The size of the ground state of the Deutsch potential, from energies alone

In the continuum in three dimensions, H = −½∇² + V(r) in atomic units, with V(r) = −(1 − e^(−0.02r))/r. Without its wavefunction, bound the ground state's kinetic energy ⟨T⟩, ⟨r²⟩, ⟨1/r⟩, the probability P of r < 25, and the polarizability α, defined by the second-order shift −½αF² under a potential Fz. Each gap is relative to the middle of its interval.

Bounds are rounded outwards (lower ones down, upper ones up), and the least transition energy Δ is rounded down. Gaps and other percentages come from the printed numbers.

Validated node counts give −0.014347803 < E < −0.014347802 for the ground state, and put the lowest p level above −0.012208789. So every dipole transition costs at least Δ = 0.00213901. The Thomas–Reiche–Kuhn sum Σ(Eₙ − E)|⟨n|z|0⟩|² = 0.5 then gives ⟨r²⟩ ≤ 1.5/Δ ≤ 701.26 and ⟨T⟩ ≥ 3Δ/4 ≥ 0.0016042 (Bertlmann–Martin).

For any f, the ground-state energy E(δ) of H + δf is concave in δ, with slope ⟨f⟩ at 0. So ⟨f⟩ lies between (E(δ) − E)/δ and (E − E(−δ))/δ, which need only lower bounds on E(±δ) and the upper bound on E. A numerical wavefunction was used to choose the size of δ, but any δ gives valid bounds.

For f = T, which changes the mass:
δ | E(δ) above | lower | E(−δ) above | upper | gap
0.1 | −0.0141878 | 0.00160 | −0.0145205 | 0.00173 | 7.8%
0.02 | −0.014314848 | 0.001647 | −0.014381258 | 0.001673 | 1.6%
0.004 | −0.014341173 | 0.0016572 | −0.014354454 | 0.0016630 | 0.35%

For f = r², H − δf is unbounded below, which gives no upper bound:
δ | E(δ) above | lower
0.0000002 | −0.01421378 | 670
0.00000004 | −0.014320316 | 687.1
0.000000008 | −0.014342276 | 690.7

For f = 1/r:
δ | E(δ) above | lower | E(−δ) above | upper | gap
0.005 | −0.01407780 | 0.0540 | −0.01462787 | 0.0561 | 3.8%
0.001 | −0.014293014 | 0.05478 | −0.014402994 | 0.05520 | 0.76%
0.0002 | −0.014336813 | 0.054945 | −0.014358809 | 0.055035 | 0.16%

For P, f is 1 inside r = 25 and 0 outside:
δ | E(δ) above | lower | E(−δ) above | upper | gap
0.0005 | −0.01406636 | 0.562 | −0.01465112 | 0.607 | 7.7%
0.0001 | −0.014289706 | 0.5809 | −0.014406776 | 0.5898 | 1.5%
0.00002 | −0.014336113 | 0.5844 | −0.014359528 | 0.5863 | 0.32%

From ⟨T⟩ ≤ 0.001663, Heisenberg's inequality gives ⟨r²⟩ ≥ 1.125/⟨T⟩ ≥ 676.48, and its Coulomb version gives ⟨1/r⟩ ≤ √(⟨T⟩/0.5) ≤ 0.057672. The first is exact for a Gaussian and the second for an exponential. At the uncertified true values, ⟨T⟩ ≈ 0.0016601, ⟨r²⟩ ≈ 691.82 and ⟨1/r⟩ ≈ 0.054989, these two inequalities miss by 2.0% and 4.8%, while the sum rule misses ⟨r²⟩ by 1.4% and ⟨T⟩ by 3.4%.

Altogether 690.7 ≤ ⟨r²⟩ ≤ 701.26. Since α = 2Σ|⟨n|z|0⟩|²/(Eₙ − E), Cauchy–Schwarz with the sum rule gives α ≥ ⟨r²⟩²/2.25 ≥ 212029 (Kirkwood), and replacing each denominator by Δ gives α ≤ 2⟨r²⟩/(3Δ) ≤ 218563.

The same steps for other parameters, each with its own small δ:
- V = −(1 − e^(−0.1r))/r has Δ = 0.014708 and 0.01103 ≤ ⟨T⟩ ≤ 0.0117, so 96.15 ≤ ⟨r²⟩ ≤ 102, which miss the uncertified 99.550 by 3.4% and 2.5%. Concavity gives ⟨r²⟩ ≥ 99.35, so 4386 ≤ α ≤ 4624.
- V = −(1 − e^(−0.25r))/r has Δ = 0.040281 and 0.03021 ≤ ⟨T⟩ ≤ 0.03299, so 34.10 ≤ ⟨r²⟩ ≤ 37.24, which miss the uncertified 35.828 by 4.8% and 3.9%. Concavity gives ⟨r²⟩ ≥ 35.74, so 567 ≤ α ≤ 617.
- V = −(1 − e^(−r))/r has Δ = 0.14289 and 0.1071 ≤ ⟨T⟩ ≤ 0.13, so 8.653 ≤ ⟨r²⟩ ≤ 10.5, which miss the uncertified 9.5375 by 9.3% and 10%. Concavity gives ⟨r²⟩ ≥ 9.491, so 40.0 ≤ α ≤ 49.0.
- V = −(1 − e^(−2r))/r has Δ = 0.22199 and 0.1664 ≤ ⟨T⟩ ≤ 0.2225, so 5.056 ≤ ⟨r²⟩ ≤ 6.758, which miss the uncertified 5.8112 by 13% and 16%. Concavity gives ⟨r²⟩ ≥ 5.780, so 14.8 ≤ α ≤ 20.3.
- V = −(1 − e^(−5r))/r has Δ = 0.31283 and 0.2346 ≤ ⟨T⟩ ≤ 0.3629, so 3.100 ≤ ⟨r²⟩ ≤ 4.795, which miss the uncertified 3.8184 by 19% and 26%. Concavity gives ⟨r²⟩ ≥ 3.796, so 6.40 ≤ α ≤ 10.3.